The vertical singlet–triplet gap of B₂H₄, by partitioning

B₂H₄ has the twofold axis z along its middle bond, and its two ends twisted by τ from the planar (yz) form. It has B–H = 1.21 Å, B–B = 1.64 Å, ∠HBB = 122° and τ = 90°. Ĥ is the Coulomb Hamiltonian of 10 electrons (4 more are frozen) in 9 orbitals: 2a² 2b₁² 1b₂² 1b₃² 3a² of Hartree–Fock (RHF) in cc-pVDZ, and the lowest 4 of the 7 virtual combinations closest to the STO-3G space. Its rounded integrals define a finite-basis problem, not the continuum one. Energies are in mEh, with totals counted from E(RHF) = −51.636 Eh. The Fock levels are 2a −741 (68% on B), 2b₁ −627 (52% on H), 1b₂ −489, 1b₃ −489, 3a −437 (78% on B), 2b₂ 200, 2b₃ 200, 3b₁ 616 (61% on B) and 4a 667 (54% on B). Percentages are uncertified weights of orbitals on sets of like atoms and, below, of vectors in excitations i → a of the RHF determinant (only the largest are listed). The active orbitals are then relaxed to minimize the mean energy of the two states below (CASSCF), and keep their names.

Bound G = E(triplet) − E(singlet) between the lowest states of each spin in these orbitals (labels in D₂), from growing sets of perturbatively selected configurations. Bounds are rounded outwards. Widths are taken from the printed bounds; other table entries, intermediate steps and diagnostics use unrounded values.

As an exception, the bounds on G come from the printed bounds on the two energies. The Ritz bound U is rounded up.

Each set starts from the heaviest configuration in its spin's lowest state, as found by an untimed diagonalization. The kept configurations give a Ritz bound U, with residual r. Replacing Ĥ's block among the others by anything smaller gives a lower bound, as a small Schur complement. Two choices are a flat floor q, and a scaled diagonal U + κ(D − U), with D each configuration's mean energy. The best q and κ are found from that whole block, and proved by Cholesky factorizations. For small r, the scaled bound is usually about U − e₂/κ, where e₂ = Σr²/(D − U) is the second-order correction.

The singlet (1368 ¹A states) starts from RHF's occupations. Its largest second-order terms are 3.30 (1b₂ 1b₃ → 3b₁ 4a), 2.37 (2b₁ 3a → 3b₁ 4a) and 2.32 (2b₁ 1b₃ → 2b₃ 3b₁). With a residual norm of 245.77 and q = 258, the flat bound is 130.26 − √(127.74² + 245.77²) ≈ −146.8.
kept | ms | U | ‖r‖ | q | flat bound | e₂ | κ | scaled bound | state that limits κ
1 | 1200 | 2.6 | 246 | 258 | −146.8 | 38.3 | 0.53 | −64.0 | 64% 1b₂ → 2b₂
7 | 1100 | −4.9 | 228 | 260 | −143.3 | 31.8 | 0.54 | −61.5 | 62% 1b₂ → 2b₂
25 | 1200 | −22.4 | 159 | 263 | −118.0 | 15.1 | 0.56 | −50.8 | 51% 1b₂ → 2b₂
91 | 1100 | −37.0 | 48.2 | 804 | −40.1 | 0.831 | 0.65 | −38.4 | 5.6% 2b₁² 1b₂ 1b₃ → 2b₂² 3b₁ 4a
251 | 1300 | −37.52 | 31.4 | 806 | −38.80 | 0.350 | 0.68 | −38.06 | 7.8% 2b₁² 1b₃² → 2b₂² 4a²
617 | 2600 | −37.870 | 7.37 | 1480 | −37.909 | 0.0160 | 0.75 | −37.894 | 3.9% 2b₁ 1b₂ 1b₃² 3a → 2b₂² 2b₃ 3b₁²
With 251 kept, the scaled bound is 0.17 under the uncertified −37.887, and the flat one 0.91. Plain U − e₂ is no bound: with 1 kept it gives −35.7, above that −37.887.

The triplet (1900 ³B₂ states) starts from 3a → 2b₂. Its largest second-order terms are 8.55 (2a → 2b₂), 3.52 (1b₂ 1b₃ 3a → 2b₂ 3b₁ 4a) and 3.20 (2a 1b₃ → 2b₂ 2b₃). With a residual norm of 244.97 and q = 430, the flat bound is 309.02 − √(120.98² + 244.97²) ≈ 35.8.
kept | ms | U | ‖r‖ | q | flat bound | e₂ | κ | scaled bound | state that limits κ
1 | 4600 | 188.1 | 245 | 430 | 35.8 | 47.6 | 0.52 | 109.5 | 40% 1b₂ 3a → 2b₂²
8 | 4400 | 173.7 | 230 | 435 | 39.9 | 32.4 | 0.54 | 117.3 | 65% 1b₂ 3a → 2b₂²
35 | 4700 | 166.7 | 213 | 436 | 31.1 | 28.2 | 0.55 | 115.6 | 64% 1b₂ 3a → 2b₂²
113 | 5800 | 141.8 | 83.6 | 454 | 115.9 | 3.92 | 0.61 | 135.0 | 62% 1b₂ 3a → 2b₂²
332 | 3300 | 138.17 | 41.8 | 1225 | 136.46 | 0.620 | 0.69 | 137.23 | 4.6% 2a 2b₁ 1b₂ 3a → 2b₂² 3b₁ 4a
857 | 6500 | 137.64 | 19.3 | 1288 | 137.28 | 0.133 | 0.74 | 137.44 | 3.0% 2a 1b₂ 1b₃ 3a² → 2b₂² 2b₃ 4a²
With 332 kept, the scaled bound is 0.27 under the uncertified 137.495, and the flat one 1.0. Plain U − e₂ is no bound: with 1 kept it gives 140.5, above that 137.495. Ignoring the signs outside the kept 332, as Gershgorin's discs do, would cut κ from 0.69 to −0.07.

Factorizations show that no other symmetry of either spin in this space falls below its bound. Row by row, with the better lower bound, G lies in [106.9, 252.1], [122.2, 235.2], [138.0, 217.5], [172.0, 180.2], [174.75, 176.23] and [175.310, 175.534]. The last is [4.7704, 4.7766] eV, with a width of 0.13% of the uncertified |G| = 175.4 mEh. In this space the singlet is lower, as row 1 is the first to show.

Varying B–B, with new orbitals and about 45% kept:
B–B | singlet | energy | triplet | energy | G
1.40 Å | ¹A, 97% RHF's occupations | [−1.179, −1.140] | ³B₂, 93% 3a → 2b₂ | [190.43, 190.74] | [191.570, 191.919]
1.64 Å | ¹A, 97% RHF's occupations | [−37.894, −37.870] | ³B₂, 94% 3a → 2b₂ | [137.44, 137.64] | [175.310, 175.534]
2.20 Å | ¹A, 96% RHF's occupations | [13.975, 13.986] | ³B₂, 95% 3a → 2b₂ | [147.150, 147.183] | [133.164, 133.208]

So G falls at each step from 1.40 Å to 2.20 Å.